Choosing operators to bound an ionization energy: 6 electrons in 5 orbitals of disulfane with its S1–S2 bond stretched to 2.95 Å

Disulfane (H₂S₂, SMILES SS, with its heavy atoms numbered from the left), with its S1–S2 bond stretched from 2.04 to 2.95 Å. Bond lengths in Å: S1–H3 1.34. We keep 6 electrons in 5 atom-centred combinations of RHF/cc-pVDZ orbitals, and freeze the other 28. They are 1 = s(S1), 2 = sp(S1→H3), 3 = s(H3), 4 = p(S1→S2), 5 = p(S2→S1).

Let a_p and b_p remove an up and a down electron from orbital p, and E_pq = a_p†a_q + b_p†b_q. Then H = Σ h_pq E_pq + ½ Σ (pq|rs) (E_pq E_rs − δ_qr E_ps) is defined by these rounded integrals, with h_pq = h_qp and (pq|rs) = (qp|rs) = (rs|pq). Any others are set to zero. That can drop small repulsion integrals, apart from their mean field, which we add to h. With that and the rounding, this H is only a model of the active space. Energies are in millihartree.
h11 = −2646, h22 = −2479, h33 = −2040, h44 = −2296, h55 = −1437, h12 = −235, h13 = −94, h14 = −94, h15 = −39, h23 = −362, h24 = −44, h25 = −6, h34 = −8, h35 = −3, h45 = −66
(11|11) = 567, (11|22) = 461, (11|33) = 288, (11|44) = 461, (11|55) = 191, (22|22) = 602, (22|33) = 434, (22|44) = 460, (22|55) = 193, (33|33) = 787, (33|44) = 316, (33|55) = 165, (44|44) = 483, (44|55) = 225, (55|55) = 483
(12|12) = 57, (13|13) = 9, (14|14) = 85, (23|23) = 18, (24|24) = 43, (34|34) = 4, (45|45) = 5
(11|12) = −28, (11|13) = 22, (11|14) = −11, (11|15) = 4, (11|23) = −16, (11|24) = −14, (11|34) = 4, (11|45) = −7, (22|12) = 62, (22|13) = −3, (22|15) = 3, (22|23) = 29, (22|24) = 7, (22|25) = −3, (22|35) = −2, (22|45) = −4, (33|12) = 54, (33|13) = −44, (33|14) = −7, (33|15) = 2, (33|23) = 36, (33|24) = 4, (33|34) = −7, (33|35) = −5, (44|12) = 21, (44|13) = 5, (44|14) = 29, (44|15) = 4, (44|24) = 12, (44|45) = 3, (55|12) = −2, (55|13) = 2, (55|14) = 35, (55|15) = −7, (55|24) = 12, (55|34) = 4, (55|45) = 3
(12|13) = −16, (12|14) = −12, (12|23) = 16, (12|24) = 2, (12|34) = −3, (12|45) = −2, (13|14) = 3, (13|23) = −4, (13|24) = −2, (14|15) = −5, (14|23) = −3, (14|24) = 27, (14|25) = −2, (14|34) = 2, (14|45) = 9, (15|24) = −2, (23|24) = 2, (24|25) = −2, (24|45) = 4

Let E₁ be the lowest energy of this finite-basis H for 6 electrons with total spin 0 (sector 1), and E₂ that for 5 electrons with total spin 1/2 (sector 2), in the same orbitals. To bound E₂ − E₁ we need both energies from both sides. ⟨H⟩ is linear in the moments γ_pq = ⟨E_pq⟩ and Γ(pq|rs) = ⟨E_pq E_rs⟩ − δ_qr γ_ps, the spin-free one- and two-electron reduced density matrices (RDMs). As H is real, we can take the state to be real, with γ_pq = γ_qp and Γ(pq|rs) = Γ(rs|pq) = Γ(qp|sr). Minimizing ⟨H⟩ over all values of the moments that meet a chosen set of necessary conditions is a semidefinite program, and gives a lower bound (the variational 2-RDM method, or bootstrap).

Our operators are the excitations E_pq, the triplet excitations M_pq = √6 b_p†a_q, the singlet pairs S_pq = b_q a_p + b_p a_q, the triplet pairs T_pq = √6 a_q a_p, the hole pairs S† and T†, and c_p = √2 a_p and c†. The square roots only clear fractions. Averaging a state over all directions of its spin leaves γ and Γ unchanged, so we always do so, for trial states too. Then γ and Γ determine the averages of our operators' products. Normal ordering gives
⟨E_pq†E_rs⟩ = δ_pr γ_qs + Γ(qp|rs)
⟨M_pq†M_rs⟩ = 3δ_pr γ_qs − Γ(qp|rs) − 2Γ(qs|rp)
⟨S_pq†S_rs⟩ = Γ(pr|qs) + Γ(ps|qr)
⟨T_pq†T_rs⟩ = Γ(pr|qs) − Γ(ps|qr)
For holes, add 2δ_pq w_rs + 2δ_rs w_pq − δ_ps w_rq − δ_rq w_ps to each Γ(pq|rs), where w = δ − γ.

The N-representability conditions that we impose are:
- Sum rules, two for the number of electrons and one for the total spin: in sector 1, Σ γ_pp = 6, Σ_r Γ(pq|rr) = 5γ_pq and Σ_r Γ(pr|rq) = −γ_pq, and in sector 2, Σ γ_pp = 5, Σ_r Γ(pq|rr) = 4γ_pq and Σ Γ(pq|qp) = −4.
- Box bounds: 0 ≤ γ_pp ≤ 2, 0 ≤ Γ(pp|qq) ≤ 4, and any other γ is within ±1 and Γ within ±2.
- ⟨A†A⟩ ≥ 0 for each single operator A above.
- The square O†O has ⟨O†O⟩ ≥ 0 for every real combination O of the operators in a chosen basis, so that their moment matrix ⟨A†B⟩ is positive semidefinite. It has a block for each type of operator, and the constant 1 counts as type E. Complete blocks give the P (S, T), Q (S†, T†) and G (E, M) conditions.

This H is small enough to diagonalize, so we do that first. To make a trial state for each sector, we take the main kets of its exact lowest state, and optimize and round their amplitudes. Each trial state, which we don't normalize, gives an upper bound. In its kets, pq creates the singlet pair a_p†b_q† + a_q†b_p†, pp creates a_p†b_p†, and a lone p creates a_p†.
ψ₁ = 100|11 23 45⟩ + 89|11 22 45⟩ + 71|11 33 45⟩ + 44|11 22 55⟩ + 44|11 23 55⟩ + 43|11 23 44⟩ + 37|11 22 44⟩ + 34|11 33 44⟩ + 29|11 33 55⟩ − 8|15 23 44⟩ − 7|15 22 44⟩ − 6|15 33 44⟩ − 5|11 22 35⟩ + 5|11 24 35⟩ − 5|22 33 45⟩ − 5|22 44 55⟩ − 5|23 44 55⟩ − 4|13 22 45⟩ + 3|11 25 33⟩ − 3|14 22 55⟩ − 3|14 23 55⟩ − 3|33 44 55⟩ − 2|12 33 45⟩ − 2|13 22 44⟩ − 2|13 22 55⟩ − 2|14 33 55⟩ − 2|22 33 44⟩ − 2|22 33 55⟩
Its energy is U₁ ≈ −9188.478, and its correlation energy, counted from the determinant of its most occupied natural orbitals, is 68. The orbitals hold 1.99, 1.09, 0.91, 1.00 and 1.01 electrons.

ψ₂ = 50|11 22 5⟩ + 47|11 23 5⟩ + 46|11 23 4⟩ + 43|11 22 4⟩ + 31|11 33 4⟩ + 30|11 33 5⟩ − 14|22 44 1⟩ − 14|23 44 1⟩ − 10|22 45 1⟩ − 10|33 44 1⟩ − 9|23 45 1⟩ − 7|33 45 1⟩ + 6|11 44 3⟩ + 5|11 44 2⟩ + 5|11 45 2⟩ + 5|11 45 3⟩ − 5|22 44 5⟩ − 5|23 44 5⟩ − 4|22 55 1⟩ − 4|23 55 1⟩ + 3|11 24 3⟩ − 3|33 44 5⟩ − 2|11 44 5⟩ − 2|13 22 4⟩ − 2|13 22 5⟩ + 2|14 22 5⟩ + 2|14 23 5⟩ − 2|22 33 4⟩ − 2|22 33 5⟩ − 2|33 55 1⟩ − |12 33 4⟩ − |12 33 5⟩
Its energy is U₂ ≈ −8758.497, and its correlation energy, counted from the determinant of its most occupied natural orbitals, is 25. The orbitals hold 1.90, 1.16, 0.83, 0.57 and 0.54 electrons. We also solve each sector with complete blocks beforehand, and use those bounds and the exact energies to decide when to stop.

Each sector's gap is its U minus its lower bound, a gain is a rise of that bound, and the window on E₂ − E₁ is the sum of the two gaps. We use one basis for both sectors. We start from 21 operators, and add 20 by a quick search in sector 1 that, after each solve, takes the candidate with the highest estimated gain per operator. That gives this basis:
Block E: 1, E22, E23, E32, E33, E55
Block M: all but M31, M34, M35, M51, M53, M54 and M55
Block S: S13, S22, S23, S33, S35
Block S†: S11†, S22†, S23†, S33†, S45†
Block T: T23
Block T†: T13†, T23†
Block c: c2, c3
Block c†: c2†, c3†
The bounds are then −9406.7 and −9251.

At each step we look for single operators or groups of up to three that would rule out either sector's minimizer, and shortlist them by cheap estimates that use the trial states. We try each candidate by solving both sectors again, and keep the one that narrows the window most per operator. Those that we show or work through are picked afterwards: the winner, the best for each sector alone, and a sample that favours the better ones. We give each with the lowest eigenvalue that its block would have at each sector's minimizer. It can gain only where that is negative. Choices are made before rounding, and ties or very near ties are broken arbitrarily. Gains, losses and computed bounds follow from the rounded gaps, so a very small gain or loss shows as zero. Moments, matrix entries, weights and other diagnostics are each rounded from unrounded values, so they can disagree in the last digits, or show as zero when small. Numbers are computed in floating point unless they are called proved. Proved bounds are rounded outwards, and their differences come from the printed numbers. By the minimizer we mean the optimal moments, taken near their analytic centre if they aren't unique.

The dual solution is a certificate: it writes ⟨H⟩ as the bound plus nonnegative terms, such as weighted squares. A term's slack is its value in ψ, so the slacks add up to the gap and show where the bound, or ψ, falls short. In a tight certificate, an operator's square can therefore have a large weight only if the operator nearly annihilates ψ. A certificate's split into squares isn't unique, so squares that we quote in different places can come from different splits.

Step 1. The gaps are 218.2 and 493. We try 29 candidates, and show 7.
Sector 1. Slack in each block or other part of the certificate, leaving out any that rounds to zero: box bounds 23, single operators 21, E 12, M 158, S 1, S† 2, T† 1.
The minimizer in sector 1 has Γ(11|13) = 0.27 (−0.01 in ψ₁; coefficient 44 in ⟨H⟩, counting every term with this moment) and γ11 = 1.81 (1.99 in ψ₁). For A = M11, B = M31 and C = M21,
⟨A†A⟩ = 3γ11 − 3Γ(11|11) = 0.43
⟨A†B⟩ = −3Γ(11|13) = −0.80, ⟨B†B⟩ = 3γ11 − 2Γ(11|33) − Γ(13|31) = 2.69
⟨A†C⟩ = −3Γ(11|12) = −0.70, ⟨B†C⟩ = −2Γ(11|23) − Γ(12|31) = −2.70, ⟨C†C⟩ = 3γ11 − 2Γ(11|22) − Γ(12|21) = 2.87
So O = A + 0.9B + 0.8C has ⟨O†O⟩ = −2.0, against 0.19 in ψ₁.
add | eigenvalue in sector 1 | in sector 2 | gain in sector 1 | in sector 2
E52 | −1.6 | −1.9 | 4.7 | 12
M31 | −1.5 | −1.8 | 69.1 | 112
M35 | −3.2 | −5.2 | 19.0 | 5
M53 | −3.4 | −5.2 | 20.0 | 25
M54 | −6.2 | −6.8 | 47.1 | 54
M55 | 0 | −10 | 0.0 | 176
T25, T45 | −2.4 | −4.5 | 3.9 | 7
We keep M31, which moves an electron from s(S1) to s(H3) and flips its spin. The operator M31 + 1.2 M21 puts an electron into the bonding combination of s(H3) and sp(S1→H3), φ3 + 1.2φ2 (where φ_p is orbital p), which already holds 1.97 electrons. So its square averages to only 0.21 in ψ₂, against 3.3 for M31 alone. The new certificate in sector 2 has M31 in the square of M22 − 0.95 M21 − 0.75 M31 + 0.6 M33 + …, with weight 31, and its cross terms with M31 supply −83 of the coefficient −188 of γ13 in ⟨H⟩.

Step 2. The gaps are 149.1 and 381. We try 30 candidates, and show 11.
Sector 1. Slack by part: box bounds 23, single operators 18, E 13, M 93, S 1, S† 1.
Sector 2. Terms with most slack, taking at most one from each block: the square of M42 + 0.85 M52 + 0.4 M13 − 0.38 M41 + … with weight 22 has 73; the square of M53 with weight 17 has 32; 16(2 − Γ(15|55)) has 31.
The minimizer in sector 2 has Γ(15|55) = 2 (0.04 in ψ₂; coefficient −14 in ⟨H⟩), γ11 = 1.32, γ15 = 0.50, γ55 = 0.99, Γ(15|51) = −0.23 and Γ(55|55) = 0. For O = E51 − E55,
⟨O†O⟩ = [γ11 + Γ(15|51)] + [γ55 + Γ(55|55)] − 2[γ15 + Γ(15|55)] = 1.09 + 0.99 − 5.00 = −2.92, against 1.6 in ψ₂.
add | eigenvalue 1 | eigenvalue 2 | gain 1 | gain 2
E45, E54 | −1.5 | −4.0 | 47.2 | 58
E51 | −0.026 | −2.3 | 1.1 | 35
E53 | −0.66 | −0.51 | 3.6 | 4
M34 | −5.1 | −5.3 | 14.0 | 37
M35 | −2.9 | −5.5 | 6.7 | 17
M51 | −0.89 | −2.7 | 19.5 | 52
M53 | −3.1 | −5.3 | 8.1 | 30
M54 | −6.3 | −6.5 | 48.9 | 53
M55 | 0 | −10 | 0.0 | 162
S55† | −1.2 | −5.3 | 47.9 | 17
T25† | −2.3 | −1.2 | 3.3 | 1
We keep M55, which flips the spin in p(S2→S1).

Step 3. The gaps are 149.1 and 218.5. We try 25 candidates, and show 9.
The minimizer in sector 1 has Γ(45|45) = −2 (0.17 in ψ₁; coefficient 5 in ⟨H⟩), γ44 = 1.14, γ55 = 1.01, Γ(44|55) = 1.15 and Γ(45|54) = 0.72. For O = M45 − M54,
⟨O†O⟩ = [3γ55 − 2Γ(44|55) − Γ(45|54)] + [3γ44 − 2Γ(44|55) − Γ(45|54)] + 6Γ(45|45) = 0.01 + 0.40 − 12.00 = −11.59, against 2.0 in ψ₁.
add | eigenvalue 1 | eigenvalue 2 | gain 1 | gain 2
E12 | −0.020 | −0.31 | 1.4 | 15.8
E14 | −0.10 | −1.0 | 2.4 | 19.1
E25 | −1.4 | −1.4 | 4.4 | 3.9
E34, E43 | −1.4 | −1.8 | 6.1 | 8.4
E45, E54 | −1.5 | −2.4 | 47.2 | 41.6
E53 | −0.66 | −0.73 | 3.6 | 3.2
M35 | −2.9 | −3.7 | 6.7 | 6.6
M54 | −6.5 | −6.7 | 48.9 | 45.8
S12† | −0.079 | −0.35 | 5.4 | 13.3
We keep M54, which moves an electron from p(S1→S2) to p(S2→S1) and flips its spin. To see why M54 and M44 go together, note that M54|11 23 44⟩ = −M44|11 23 45⟩. These kets have amplitudes 43 and 100 in ψ₁, so they cancel in M54 + 0.43 M44. Its square averages to 0.026 in ψ₁, against 0.50 for M54 alone. The new certificate in sector 1 has M54 in the square of M54 + 0.8 M44 − 0.26 M41 + 0.21 M23 + …, with weight 21.

Step 4. The gaps are 100.2 and 172.7. We try 23 candidates, and show 9.
Sector 1. Slack by part: box bounds 12, single operators 12, E 10, M 64, S 1, S† 1.
Sector 1. Terms with most slack: the square of M14 − 0.49 M41 + 0.47 M24 + 0.44 M44 + … with weight 26 has 26; the square of S55† with weight 38 has 12.
Sector 1. The off-diagonal moments that lower the minimizer's energy most, relative to ψ₁, are Γ(14|14) = −0.32 (−0.02 in ψ₁; coefficient 85 in ⟨H⟩), Γ(14|55) = −0.26 (0.05 in ψ₁; coefficient 70 in ⟨H⟩) and γ13 = 0.08 (−0.01 in ψ₁; coefficient −188 in ⟨H⟩).
Sector 2. Slack by part: box bounds 15, single operators 3, E 6, M 142, S 3, S† 2, T† 2.
Sector 2. Terms with most slack: the square of M44 − 0.82 M15 + 0.8 M33 − 0.7 M41 + … with weight 11 has 66.
The minimizer in sector 2 has Γ(34|34) = −2 (−0.01 in ψ₂; coefficient 4 in ⟨H⟩), γ33 = 0.79, γ44 = 0.69, γ45 = 0.78, γ55 = 0.91, Γ(34|35) = 0.13, Γ(34|43) = −0.14, Γ(34|53) = 0.09 and Γ(35|53) = −0.10. For O = E34 + 0.9 E43 − 0.4 E35,
⟨O†O⟩ = [γ44 + Γ(34|43)] + 0.81[γ33 + Γ(34|43)] + 0.16[γ55 + Γ(35|53)] + 1.8Γ(34|34) − 0.8[γ45 + Γ(34|53)] − 0.72Γ(34|35) = 0.55 + 0.53 + 0.13 − 3.60 − 0.70 − 0.09 = −3.18, against 0.63 in ψ₂.
add | eigenvalue 1 | eigenvalue 2 | gain 1 | gain 2
E34, E35, E43 | −1.4 | −1.8 | 11.5 | 12.6
E41 | −0.25 | −0.46 | 10.5 | 6.2
E52 | −1.4 | −1.4 | 4.5 | 4.1
M35 | −2.8 | −2.9 | 6.3 | 6.7
M51 | −0.60 | −1.3 | 16.7 | 32.7
S44 | −3.2 | −3.9 | 7.3 | 12.2
S14† | −0.19 | −0.38 | 3.3 | 6.3
S44† | −3.8 | −3.2 | 30.2 | 24.0
T34, T45 | −0.91 | −1.1 | 0.1 | 0.2
We keep S44†, which puts a singlet pair into p(S1→S2). Note that S44†|11 23 55⟩ = −S45†|11 23 45⟩. These kets have amplitudes 44 and 100 in ψ₁, so they cancel in S44† + 0.44 S45†. Its square averages to 0.0053 in ψ₁, against 0.35 for S44† alone. The new certificate in sector 1 has S44† in the square of S11† + 0.83 S44† + 0.36 S22† + 0.27 S45† + …, with weight 25, and its cross terms with S44† supply 83 of the coefficient 85 of Γ(14|14) in ⟨H⟩.

Step 5. The gaps are 70.0 and 148.7. We try 24 candidates, and show 8.
The minimizer in sector 2 has Γ(14|55) = −0.38 (0.12 in ψ₂; coefficient 70 in ⟨H⟩), Γ(22|55) = 0.97 (0.65 in ψ₂), γ11 = 1.66, γ22 = 1.06, γ55 = 0.83, Γ(14|22) = 0.47, Γ(14|41) = −0.66, Γ(22|22) = 0.50 and Γ(55|55) = 0. For O = E55 − 0.7 E22 + 0.6 E41,
⟨O†O⟩ = [γ55 + Γ(55|55)] + 0.49[γ22 + Γ(22|22)] + 0.36[γ11 + Γ(14|41)] − 1.4Γ(22|55) + 1.2Γ(14|55) − 0.84Γ(14|22) = 0.83 + 0.76 + 0.36 − 1.36 − 0.46 − 0.39 = −0.26, against 0.90 in ψ₂.
add | eigenvalue 1 | eigenvalue 2 | gain 1 | gain 2
E14 | −0.41 | −0.77 | 15.3 | 20.6
E41 | −0.20 | −0.34 | 10.6 | 7.1
E52 | −1.4 | −1.4 | 4.7 | 4.2
M51 | −0.58 | −1.2 | 14.8 | 32.5
T13, T35 | −0.032 | −0.15 | 0.0 | 0.9
T25 | −2.4 | −2.5 | 3.6 | 4.1
T15† | −1.3 | −0.31 | 0.0 | 0.0
c1†, c4†, c5† | −0.034 | −0.082 | 0.1 | 1.0
We keep M51, which moves an electron from s(S1) to p(S2→S1) and flips its spin.

Step 6. The gaps are 55.2 and 116.2. We try 25 candidates, and show 7.
Sector 2. Terms with most slack: the square of M15 − 0.97 M44 − 0.85 M54 + 0.71 M41 + … with weight 8.4 has 50.
The minimizer in sector 2 has Γ(11|22) = 1.63 (2.21 in ψ₂) and γ12 = 0.15 (0.04 in ψ₂; coefficient −470 in ⟨H⟩). For A = S12†, B = S11† and C = S44†,
⟨A†A⟩ = 2 − γ11 − γ22 + Γ(11|22) + Γ(12|21) = 0.04
⟨A†B⟩ = −2γ12 + 2Γ(11|12) = −0.21, ⟨B†B⟩ = 4 − 4γ11 + 2Γ(11|11) = 0.14
⟨A†C⟩ = 2Γ(14|24) = −0.42, ⟨B†C⟩ = 2Γ(14|14) = −0.33, ⟨C†C⟩ = 4 − 4γ44 + 2Γ(44|44) = 1.41
So O = A + 0.8B + 0.4C has ⟨O†O⟩ = −0.53, against 0.24 in ψ₂.
add | eigenvalue 1 | eigenvalue 2 | gain 1 | gain 2
E12 | −0.091 | −0.15 | 3.5 | 4.8
E14 | −0.33 | −0.54 | 12.6 | 9.1
E41 | −0.16 | −0.21 | 9.8 | 2.3
M34, M35, M53 | −4.4 | −4.8 | 23.8 | 46.7
M53 | −3.1 | −2.9 | 7.7 | 7.8
S12† | −0.30 | −0.41 | 7.6 | 19.9
T25 | −2.2 | −2.4 | 3.5 | 3.8
We keep S12†, which puts a singlet pair into s(S1) and sp(S1→H3). Since S12† puts an electron into the nearly full s(S1), it nearly annihilates ψ₂, and its square averages to only 0.042 there. The new certificate in sector 2 has S12† in the square of S12† + 0.4 S11† + 0.35 S22† − 0.25 S33† + …, with weight 83, and its cross terms with S12† supply −250 of the coefficient −470 of γ12 in ⟨H⟩.

Step 7. The gaps are 47.6 and 96.3. We try 25 candidates, and show 5.
Sector 1. Slack by part: box bounds 4.0, single operators 2.4, E 15.3, M 22.4, S 0.9, S† 2.1, T† 0.5.
Sector 1. Terms with most slack: the square of E22 − 0.99 E55 + 0.64 E33 − 0.46 + … with weight 89 has 15; the square of M44 + 0.79 M54 + 0.71 M33 − 0.41 M14 + … with weight 27 has 7; 2.0(2 + Γ(23|52)) has 4.0.
Sector 2. Off the diagonal, the energy is lowered most by γ12 = 0.11 (0.04 in ψ₂; coefficient −470 in ⟨H⟩), Γ(14|55) = −0.33 (0.12 in ψ₂; coefficient 70 in ⟨H⟩) and γ45 = 0.74 (0.53 in ψ₂; coefficient −132 in ⟨H⟩).
The minimizer in sector 1 has Γ(14|55) = −0.21 (0.05 in ψ₁; coefficient 70 in ⟨H⟩) and Γ(14|32) = 0.27 (0.05 in ψ₁; coefficient −6 in ⟨H⟩). For A = E14, B = E55, C = E23 and D = E33,
⟨A†A⟩ = γ44 + Γ(14|41) = 0.11
⟨A†B⟩ = Γ(14|55) = −0.21, ⟨B†B⟩ = γ55 + Γ(55|55) = 1.15
⟨A†C⟩ = Γ(14|32) = 0.27, ⟨B†C⟩ = Γ(23|55) = 0.97, ⟨C†C⟩ = γ33 + Γ(23|32) = 1.45
⟨A†D⟩ = Γ(14|33) = 0.16, ⟨B†D⟩ = Γ(33|55) = 0.97, ⟨C†D⟩ = Γ(23|33) = 0.40, ⟨D†D⟩ = γ33 + Γ(33|33) = 1.19
So O = A + 0.8B − 0.5C − 0.5D has ⟨O†O⟩ = −0.61, against 0.12 in ψ₁.
add | eigenvalue 1 | eigenvalue 2 | gain 1 | gain 2
E14 | −0.31 | −0.58 | 14.1 | 15.4
E41 | −0.12 | −0.21 | 9.5 | 4.3
E52 | −1.4 | −1.2 | 4.9 | 3.9
M35 | −2.9 | −3.0 | 6.4 | 6.0
S24 | −0.080 | −0.25 | 1.0 | 2.5
We keep E14, which moves an electron from p(S1→S2) to s(S1).

Step 8. The gaps are 33.5 and 80.9. We try 23 candidates, and show 11.
Sector 2. Terms with most slack: the square of M54 − 0.76 M11 + 0.71 M45 − 0.57 M41 + … with weight 6.8 has 29.
The minimizer in sector 1 has Γ(23|52) = −2 (0.01 in ψ₁; coefficient 0 in ⟨H⟩), γ22 = 1.06, γ33 = 0.91, Γ(22|22) = 0.46, Γ(22|35) = 0.99, Γ(33|55) = 0.98 and Γ(35|53) = −0.49. For O = M53 − 0.9 M22,
⟨O†O⟩ = [3γ33 − 2Γ(33|55) − Γ(35|53)] + 0.81[3γ22 − 3Γ(22|22)] + 1.8[Γ(22|35) + 2Γ(23|52)] = 1.26 + 1.46 − 5.42 = −2.70, against 2.9 in ψ₁.
add | eigenvalue 1 | eigenvalue 2 | gain 1 | gain 2
E24 | −0.15 | −0.26 | 4.3 | 5.9
E53 | −0.72 | −0.94 | 4.6 | 3.9
E54 | −0.11 | −0.95 | 2.3 | 18.6
M34 | −0.88 | −1.3 | 3.7 | 11.8
M35 | −3.0 | −3.1 | 5.7 | 5.4
M53 | −3.2 | −3.0 | 8.9 | 16.3
S12 | −0.030 | −0.12 | 0.9 | 3.6
S24 | −0.13 | −0.33 | 1.5 | 7.3
T24, T35 | −0.054 | −0.70 | 0.1 | 5.0
T25 | −2.3 | −2.5 | 3.5 | 4.0
T15† | −1.4 | −0.16 | 0.0 | 0.0
We keep M53, which moves an electron from s(H3) to p(S2→S1) and flips its spin. The operator M53 − 0.8 M52 takes an electron from the antibonding combination of s(H3) and sp(S1→H3), φ3 − 0.8φ2, which holds only 0.02 electrons. So its square averages to only 0.087 in ψ₂, against 1.8 for M53 alone. The new certificate in sector 2 has M53 in the square of M53 − 0.92 M52 − 0.34 M43 + 0.3 M13 + …, with weight 14.

Step 9. The gaps are 24.64 and 64.6. We try 28 candidates, and show 8.
Sector 2. Off the diagonal, the energy is lowered most by γ45 = 0.77 (0.53 in ψ₂; coefficient −132 in ⟨H⟩), γ12 = 0.10 (0.04 in ψ₂; coefficient −470 in ⟨H⟩) and γ13 = 0.08 (0.01 in ψ₂; coefficient −188 in ⟨H⟩).
The minimizer in sector 2 has Γ(22|45) = 0.99 (0.61 in ψ₂; coefficient −8 in ⟨H⟩) and Γ(23|54) = 0.36 (0.53 in ψ₂; coefficient 0 in ⟨H⟩). For A = E22, B = E23 and C = E45,
⟨A†A⟩ = γ22 + Γ(22|22) = 1.56
⟨A†B⟩ = γ23 + Γ(22|23) = 1.38, ⟨B†B⟩ = γ33 + Γ(23|32) = 1.36
⟨A†C⟩ = Γ(22|45) = 0.99, ⟨B†C⟩ = Γ(23|54) = 0.36, ⟨C†C⟩ = γ55 + Γ(45|54) = 0.84
So O = A − 0.7B − 0.7C has ⟨O†O⟩ = −0.33, against 0.24 in ψ₂.
add | eigenvalue 1 | eigenvalue 2 | gain 1 | gain 2
E21 | −0.010 | −0.010 | 0.90 | 1.1
E24 | −0.087 | −0.21 | 2.47 | 4.4
E43 | −0.10 | −0.14 | 2.03 | 3.5
E45 | −0.082 | −0.37 | 5.53 | 17.8
E54 | −0.025 | −0.48 | 1.53 | 9.0
M34, M35 | −0.67 | −1.6 | 4.90 | 19.8
S34 | −0.049 | −0.16 | 0.70 | 2.4
S55† | −0.51 | −0.053 | 7.93 | 0.4
We keep E45, which moves an electron from p(S2→S1) to p(S1→S2).

Step 10. The gaps are 19.11 and 46.8. We try 27 candidates, and show 9.
Sector 2. Terms with most slack: the square of M11 + 0.97 M42 + 0.97 M12 + 0.7 M25 + … with weight 5.9 has 10; the square of S11† + 0.66 S12† + 0.54 S22† + 0.3 S23† + … with weight 70 has 5; the square of E55 + 0.78 E33 + 0.54 E14 − 1.67 + … with weight 41 has 4.3.
The minimizer in sector 2 has Γ(34|34) = −0.15 (−0.01 in ψ₂; coefficient 4 in ⟨H⟩), Γ(44|44) = 0 (0.10 in ψ₂), Γ(22|33) = 0.52, Γ(23|32) = 0.52, Γ(23|33) = 0.33, Γ(24|34) = 0.05 and Γ(33|33) = 0.21. For O = S44 + 0.9 S33 − 0.5 S23,
⟨O†O⟩ = 2Γ(44|44) + 1.62Γ(33|33) + 0.25[Γ(22|33) + Γ(23|32)] + 3.6Γ(34|34) − 2Γ(24|34) − 1.8Γ(23|33) = 0.00 + 0.34 + 0.26 − 0.54 − 0.10 − 0.59 = −0.63, against 0.22 in ψ₂.
add | eigenvalue 1 | eigenvalue 2 | gain 1 | gain 2
E24 | −0.10 | −0.27 | 1.95 | 5.5
E25 | −0.0019 | −0.17 | 0.11 | 4.0
E42, E43 | −0.20 | −0.32 | 2.01 | 7.3
E54 | −0.040 | −0.15 | 4.54 | 2.2
M34 | −0.49 | −1.0 | 2.17 | 4.8
S11 | −0.020 | −0.024 | 1.73 | 1.9
S44 | −0.010 | −0.32 | 0.06 | 0.9
S14†, S24†, S34† | −0.20 | −0.43 | 3.47 | 10.9
S55† | −0.15 | −0.032 | 3.31 | 0.1
We keep E24, which moves an electron from p(S1→S2) to sp(S1→H3).

Step 11. The gaps are 17.16 and 41.3. We try 29 candidates, and show 7.
Sector 1. Slack by part: single operators 0.2, E 4.0, M 9.2, S 0.8, S† 2.6, T† 0.4.
Sector 1. Off the diagonal, the energy is lowered most by γ12 = 0.033 (0.018 in ψ₁; coefficient −470 in ⟨H⟩), Γ(14|42) = −0.09 (−0.01 in ψ₁; coefficient 54 in ⟨H⟩) and γ24 = 0.05 (0.02 in ψ₁; coefficient −88 in ⟨H⟩).
The minimizer in sector 2 has Γ(11|11) = 1.58 (1.80 in ψ₂) and γ44 = 0.62 (0.57 in ψ₂). For A = S14†, B = S11†, C = S44† and D = S45†,
⟨A†A⟩ = 2 − γ11 − γ44 + Γ(11|44) + Γ(14|41) = 0.12
⟨A†B⟩ = −2γ14 + 2Γ(11|14) = −0.047, ⟨B†B⟩ = 4 − 4γ11 + 2Γ(11|11) = 0.09
⟨A†C⟩ = −2γ14 + 2Γ(14|44) = −0.30, ⟨B†C⟩ = 2Γ(14|14) = −0.26, ⟨C†C⟩ = 4 − 4γ44 + 2Γ(44|44) = 1.50
⟨A†D⟩ = −γ15 + Γ(14|45) + Γ(15|44) = −0.06, ⟨B†D⟩ = 2Γ(14|15) = 0.17, ⟨C†D⟩ = −2γ45 + 2Γ(44|45) = −0.91, ⟨D†D⟩ = 2 − γ44 − γ55 + Γ(44|55) + Γ(45|54) = 1.15
So O = A + 0.7B + 0.5C + 0.3D has ⟨O†O⟩ = −0.14, against 0.072 in ψ₂.
add | eigenvalue 1 | eigenvalue 2 | gain 1 | gain 2
E13 | −0.091 | −0.13 | 0.45 | 0.4
E35, E42, E43 | −0.069 | −0.12 | 1.55 | 3.8
E54 | −0.041 | −0.17 | 4.04 | 2.6
M35 | −0.28 | −0.73 | 1.18 | 3.9
S14† | −0.060 | −0.11 | 0.34 | 2.0
S24† | −0.029 | −0.050 | 0.69 | 1.5
T45† | −0.15 | −0.0081 | 0.15 | 0.1
We keep E54, which moves an electron from p(S1→S2) to p(S2→S1).

Step 12. The gaps are 13.12 and 38.7. We try 27 candidates, and show 6.
Sector 1. Terms with most slack: the square of M13 + 0.89 M33 + 0.71 M44 + 0.56 M55 + … with weight 28 has 2.7; the square of S11† + 0.62 S12† + 0.46 S22† + 0.45 S44† + … with weight 67 has 1.1.
The minimizer in sector 2 has Γ(13|55) = 0.26 (0.00 in ψ₂; coefficient 4 in ⟨H⟩) and Γ(12|55) = 0.24 (0.02 in ψ₂; coefficient −4 in ⟨H⟩). For A = M15, B = M25 and C = M35,
⟨A†A⟩ = 3γ55 − 2Γ(11|55) − Γ(15|51) = 0.25
⟨A†B⟩ = −2Γ(12|55) − Γ(15|52) = −0.25, ⟨B†B⟩ = 3γ55 − 2Γ(22|55) − Γ(25|52) = 0.78
⟨A†C⟩ = −2Γ(13|55) − Γ(15|53) = −0.34, ⟨B†C⟩ = −2Γ(23|55) − Γ(25|53) = −0.98, ⟨C†C⟩ = 3γ55 − 2Γ(33|55) − Γ(35|53) = 1.24
So O = A + B + 0.9C has ⟨O†O⟩ = −0.84, against 0.078 in ψ₂.
add | eigenvalue 1 | eigenvalue 2 | gain 1 | gain 2
E41 | −0.0051 | −0.039 | 0.50 | 2.3
E44 | −0.011 | −0.089 | 0.19 | 2.8
M35 | −0.54 | −0.68 | 1.65 | 2.7
S11 | −0.010 | −0.024 | 0.72 | 1.8
S13† | −0.011 | −0.16 | 0.32 | 3.1
T45† | −0.23 | −0.024 | 0.16 | 0.3
We keep M35, which moves an electron from p(S2→S1) to s(H3) and flips its spin. The operator M35 + 1.2 M25 puts an electron into the bonding combination of s(H3) and sp(S1→H3), φ3 + 1.2φ2, which already holds 1.97 electrons. So its square averages to only 0.060 in ψ₂, against 1.0 for M35 alone. The new certificate in sector 2 has M35 in the square of M35 + 0.68 M25 + 0.66 M24 − 0.37 M32 + …, with weight 4.9, and its cross terms with M35 supply −11 of the coefficient −12 of γ25 in ⟨H⟩.

Step 13. The gaps are 11.47 and 36.0. We try 31 candidates, and show 8.
The minimizer in sector 2 has Γ(24|35) = 0.13 (0.01 in ψ₂; coefficient 0 in ⟨H⟩), Γ(45|54) = 0.25 (0.04 in ψ₂; coefficient 5 in ⟨H⟩), Γ(25|34) = −0.05 (0.01 in ψ₂; coefficient 0 in ⟨H⟩), Γ(22|33) = 0.55, Γ(23|32) = 0.55 and Γ(44|55) = 0.25. For O = T23 − T45,
⟨O†O⟩ = [Γ(22|33) − Γ(23|32)] + [Γ(44|55) − Γ(45|54)] − 2[Γ(24|35) − Γ(25|34)] = 0.00 + 0.00 − 0.36 = −0.36, against 0.029 in ψ₂.
add | eigenvalue 1 | eigenvalue 2 | gain 1 | gain 2
E35 | −0.0076 | −0.062 | 0.11 | 1.5
E41 | −0.0049 | −0.039 | 0.49 | 2.6
E51 | −0.010 | −0.015 | 1.27 | 0.9
M34 | −0.14 | −0.44 | 1.31 | 1.8
S14, S44, S45 | −0.062 | −0.38 | 0.50 | 3.3
S13† | −0.0092 | −0.16 | 0.28 | 3.7
S34† | −0.015 | −0.053 | 0.29 | 1.8
T45 | −0.0041 | −0.18 | 0.00 | 0.3
We keep S13†, which puts a singlet pair into s(S1) and s(H3). The operator S13† + 1.2 S12† puts an electron into the bonding combination of s(H3) and sp(S1→H3), φ3 + 1.2φ2, which already holds 1.97 electrons. So its square averages to only 0.0071 in ψ₂, against 0.062 for S13† alone. The new certificate in sector 2 has S13† in the square of S11† + 0.76 S12† + 0.43 S13† + 0.31 S22† + …, with weight 51, and its cross terms with S13† supply 28 of the coefficient 32 of Γ(12|32) in ⟨H⟩.

Step 14. The gaps are 11.19 and 32.3. We try 29 candidates, and show 8.
Sector 1. Off the diagonal, the energy is lowered most by γ24 = 0.07 (0.02 in ψ₁; coefficient −88 in ⟨H⟩), Γ(11|24) = 0.16 (0.03 in ψ₁; coefficient −28 in ⟨H⟩), γ13 = 0.005 (−0.011 in ψ₁; coefficient −188 in ⟨H⟩) and Γ(12|33) = −0.016 (0.011 in ψ₁; coefficient 108 in ⟨H⟩).
Sector 2. Slack by part: box bounds 0.9, single operators 1.1, E 6.3, M 16.6, S 1.8, S† 4.3, T 0.2, T† 1.1.
The minimizer in sector 2 has Γ(22|44) = 0.74 (0.64 in ψ₂) and Γ(44|44) = 0 (0.10 in ψ₂). For A = E44, B = E22, C = E23 and D = E45,
⟨A†A⟩ = γ44 + Γ(44|44) = 0.64
⟨A†B⟩ = Γ(22|44) = 0.737, ⟨B†B⟩ = γ22 + Γ(22|22) = 1.61
⟨A†C⟩ = Γ(23|44) = 0.552, ⟨B†C⟩ = γ23 + Γ(22|23) = 1.418, ⟨C†C⟩ = γ33 + Γ(23|32) = 1.34
⟨A†D⟩ = γ45 + Γ(44|45) = 0.726, ⟨B†D⟩ = Γ(22|45) = 0.622, ⟨C†D⟩ = Γ(23|54) = 0.62, ⟨D†D⟩ = γ55 + Γ(45|54) = 0.91
So O = A − 0.8B + 0.7C − 0.7D has ⟨O†O⟩ = −0.15, against 0.12 in ψ₂.
add | eigenvalue 1 | eigenvalue 2 | gain 1 | gain 2
E11 | −0.0036 | −0.044 | 0.25 | 3.0
E15 | −0.021 | −0.072 | 0.48 | 0.7
E21 | −0.0053 | −0.045 | 0.86 | 1.6
E44 | −0.010 | −0.10 | 0.25 | 3.0
E51 | −0.010 | −0.018 | 1.20 | 0.8
S11 | −0.0076 | −0.026 | 0.45 | 1.7
S44 | −0.027 | −0.18 | 0.28 | 1.1
S44, S45 | −0.066 | −0.20 | 0.55 | 2.4
We keep E11, which counts the electrons in s(S1). The new certificate in sector 2 has E11 in the square of E22 − 0.65 E14 + 0.57 E11 − 2.7 + …, with weight 49, and its cross terms with E11 supply −37 of the coefficient −188 of γ14 in ⟨H⟩.

Step 15. The gaps are 10.94 and 29.30. We try 26 candidates, and show 10.
Sector 2. Terms with most slack: the square of M22 − 0.82 M44 + 0.79 M11 + 0.73 M12 + … with weight 8.0 has 4.2; the square of E55 + 0.91 E33 + 0.63 E23 − 1.51 + … with weight 49 has 3.4.
Sector 2. Off the diagonal, the energy is lowered most by γ12 = 0.09 (0.04 in ψ₂; coefficient −470 in ⟨H⟩), γ13 = 0.06 (0.01 in ψ₂; coefficient −188 in ⟨H⟩), γ15 = 0.21 (0.13 in ψ₂; coefficient −78 in ⟨H⟩) and γ45 = 0.58 (0.53 in ψ₂; coefficient −132 in ⟨H⟩).
The minimizer in sector 2 has Γ(44|44) = 0.049 (0.10 in ψ₂), Γ(14|44) = 0.151 (0.118 in ψ₂; coefficient 58 in ⟨H⟩), Γ(11|11) = 1.64, Γ(11|14) = 0.26, Γ(11|44) = 1.01, Γ(14|14) = −0.12 and Γ(14|41) = −0.50. For O = S44 − 0.6 S14 + 0.2 S11,
⟨O†O⟩ = 2Γ(44|44) + 0.36[Γ(11|44) + Γ(14|41)] + 0.08Γ(11|11) − 2.4Γ(14|44) + 0.8Γ(14|14) − 0.48Γ(11|14) = 0.098 + 0.184 + 0.131 − 0.362 − 0.096 − 0.125 = −0.170, against 0.042 in ψ₂.
add | eigenvalue 1 | eigenvalue 2 | gain 1 | gain 2
E12 | −0.010 | −0.075 | 0.38 | 2.76
E13 | −0.038 | −0.088 | 0.34 | 0.48
E13, E42, E44 | −0.060 | −0.14 | 0.46 | 1.23
E21 | −0.0052 | −0.039 | 0.80 | 1.80
E31 | −0.0056 | −0.021 | 0.68 | 0.62
E34 | −0.021 | −0.040 | 0.69 | 1.01
E51 | −0.010 | −0.021 | 1.24 | 1.04
S11, S14, S44 | −0.037 | −0.28 | 0.96 | 4.17
S14, S44, S45 | −0.066 | −0.21 | 0.57 | 2.49
S44 | −0.029 | −0.15 | 0.34 | 1.39
We keep E12, which moves an electron from sp(S1→H3) to s(S1). Since E12 puts an electron into the nearly full s(S1), it nearly annihilates ψ₂, and its square averages to only 0.062 there. The new certificate in sector 2 has E12 in the square of E22 + 0.72 E33 + 0.57 E12 + 0.1 E11 − 1.71 + …, with weight 106, and its cross terms with E12 supply −195 of the coefficient −470 of γ12 in ⟨H⟩.

Step 16. The gaps are 10.56 and 26.54. We try 27 candidates, and show 7.
The minimizer in sector 2 has Γ(24|35) = 0.096 (0.01 in ψ₂; coefficient 0 in ⟨H⟩), Γ(45|54) = 0.22 (0.04 in ψ₂; coefficient 5 in ⟨H⟩), Γ(22|33) = 0.55, Γ(23|32) = 0.55, Γ(25|34) = 0.031 and Γ(44|55) = 0.22. For O = T23 − T45,
⟨O†O⟩ = [Γ(22|33) − Γ(23|32)] + [Γ(44|55) − Γ(45|54)] − 2[Γ(24|35) − Γ(25|34)] = 0.000 + 0.000 − 0.130 = −0.130, against 0.029 in ψ₂.
add | eigenvalue 1 | eigenvalue 2 | gain 1 | gain 2
E31 | −0.0062 | −0.013 | 1.06 | 1.08
E51 | −0.010 | −0.026 | 1.30 | 1.51
S11 | −0.0072 | −0.023 | 0.40 | 1.85
S11, S14, S44 | −0.043 | −0.27 | 1.13 | 4.44
S44, S45 | −0.062 | −0.13 | 0.59 | 1.35
S45 | −0.0046 | −0.044 | 0.10 | 0.61
T45 | −0.0092 | −0.065 | 0.00 | 0.03
We keep E51, which moves an electron from s(S1) to p(S2→S1). The new certificate in sector 2 has E51 in the square of E55 + 0.91 E14 − 0.16 E51 − 0.53 + …, with weight 43, and its cross terms with E51 supply −13 of the coefficient −14 of Γ(15|55) in ⟨H⟩.

Step 17. The gaps are 9.26 and 25.03. We try 28 candidates, and show 8.
The minimizer in sector 1 has Γ(12|41) = −0.06 (−0.02 in ψ₁; coefficient −24 in ⟨H⟩) and Γ(14|42) = −0.042 (−0.008 in ψ₁; coefficient 54 in ⟨H⟩). For A = E14, B = E24, C = E12 and D = E34,
⟨A†A⟩ = γ44 + Γ(14|41) = 0.021
⟨A†B⟩ = Γ(14|42) = −0.0419, ⟨B†B⟩ = γ44 + Γ(24|42) = 0.381
⟨A†C⟩ = γ24 + Γ(12|41) = −0.0065, ⟨B†C⟩ = Γ(12|42) = −0.0073, ⟨C†C⟩ = γ22 + Γ(12|21) = 0.014
⟨A†D⟩ = Γ(14|43) = 0.0224, ⟨B†D⟩ = Γ(24|43) = −0.466, ⟨C†D⟩ = Γ(12|43) = −0.005, ⟨D†D⟩ = γ44 + Γ(34|43) = 0.620
So O = A + 0.9B + 0.8C + 0.6D has ⟨O†O⟩ = −0.016, against 0.036 in ψ₁.
add | eigenvalue 1 | eigenvalue 2 | gain 1 | gain 2
E15 | −0.0068 | −0.037 | 0.16 | 0.32
E31 | −0.0071 | −0.015 | 0.84 | 0.93
E34 | −0.022 | −0.029 | 0.77 | 0.75
M34 | −0.12 | −0.29 | 0.87 | 0.66
S11 | −0.0061 | −0.022 | 0.24 | 1.84
S44 | −0.038 | −0.13 | 0.48 | 1.20
S44, S45 | −0.067 | −0.13 | 0.60 | 1.39
S14† | −0.022 | −0.053 | 0.31 | 1.46
We keep S11, which takes a singlet pair from s(S1). The new certificate in sector 2 has S11 in the square of S23 − 0.63 S33 − 0.61 S22 − 0.06 S11 + …, with weight 83, and its cross terms with S11 supply −21 of the coefficient −32 of Γ(12|13) in ⟨H⟩.

Step 18. The gaps are 9.02 and 23.19. We try 28 candidates, and show 7.
Sector 2. Slack by part: box bounds 0.6, single operators 0.8, E 8.1, M 9.8, S 1.6, S† 2.3.
The minimizer in sector 2 has Γ(24|24) = −0.091 (−0.01 in ψ₂; coefficient 43 in ⟨H⟩), Γ(24|34) = 0.017 (−0.013 in ψ₂; coefficient 0 in ⟨H⟩), Γ(22|22) = 0.55, Γ(22|23) = 0.547, Γ(22|33) = 0.56, Γ(23|32) = 0.56 and Γ(44|44) = 0.06. For O = S22 + S44 − 0.9 S23,
⟨O†O⟩ = 2Γ(22|22) + 2Γ(44|44) + 0.81[Γ(22|33) + Γ(23|32)] + 4Γ(24|24) − 3.6Γ(22|23) − 3.6Γ(24|34) = 1.10 + 0.12 + 0.91 − 0.36 − 1.97 − 0.06 = −0.26, against 0.23 in ψ₂.
add | eigenvalue 1 | eigenvalue 2 | gain 1 | gain 2
E15 | −0.0054 | −0.045 | 0.07 | 0.45
E25 | −0.0053 | −0.036 | 0.17 | 0.46
E31 | −0.0062 | −0.011 | 0.70 | 0.63
E42, E43 | −0.035 | −0.088 | 1.41 | 1.67
M34 | −0.11 | −0.30 | 0.98 | 0.63
S44 | −0.045 | −0.16 | 0.71 | 1.59
S34† | −0.012 | −0.0052 | 0.14 | 0.12
We keep S44, which takes a singlet pair from p(S1→S2). The new certificate in sector 2 has S44 in the square of S22 − 0.92 S23 + 0.16 S44 − 0.13 S13 + …, with weight 38, and its cross terms with S44 supply 24 of the coefficient 43 of Γ(24|24) in ⟨H⟩.

With 18 operators added, the gaps are 8.31 and 21.60. We stop here to keep the program small. Complete blocks would leave 2.218 and 7.66.

The sum-of-squares certificate for the conditions that we chose, rounded to rational numbers and verified in exact arithmetic, proves E₁ ≥ −9196.79. These are some of its main squares:
weight | operator | slack
256 | E33 + 0.38 E22 + 0.3 E23 − 1.8 + … | 0.8
133 | M22 + 0.62 M33 + 0.45 M44 + 0.45 M55 + … | 0.7
56 | S23 − 0.62 S33 − 0.61 S22 + 0.12 S13 + … | 0.3
43 | M33 + 0.64 M23 − 0.58 M32 + 0.56 M44 + … | 0.6

The sum-of-squares certificate for the conditions that we chose, rounded to rational numbers and verified in exact arithmetic, proves E₂ ≥ −8780.10. These are some of its main squares:
weight | operator | slack
227 | E33 + 0.5 E22 + 0.31 E55 − 1.93 + … | 1.4
80 | S23 − 0.71 S33 − 0.56 S22 + 0.16 S13 + … | 1.2
59 | M22 − 0.73 M23 + 0.41 M33 + 0.34 M12 + … | 1.4
48 | M11 + 0.48 M21 + 0.4 M12 + 0.4 M31 + … | 1.1

With the trial states, we have proved −9196.79 ≤ E₁ ≤ −9188.47 and −8780.10 ≤ E₂ ≤ −8758.49, and so 408.37 ≤ E₂ − E₁ ≤ 438.30. In particular, sector 1 is the lower. This holds for this rounded H, and is not a bound for the real molecule. Our earlier diagonalization gave E₂ − E₁ ≈ 429.10.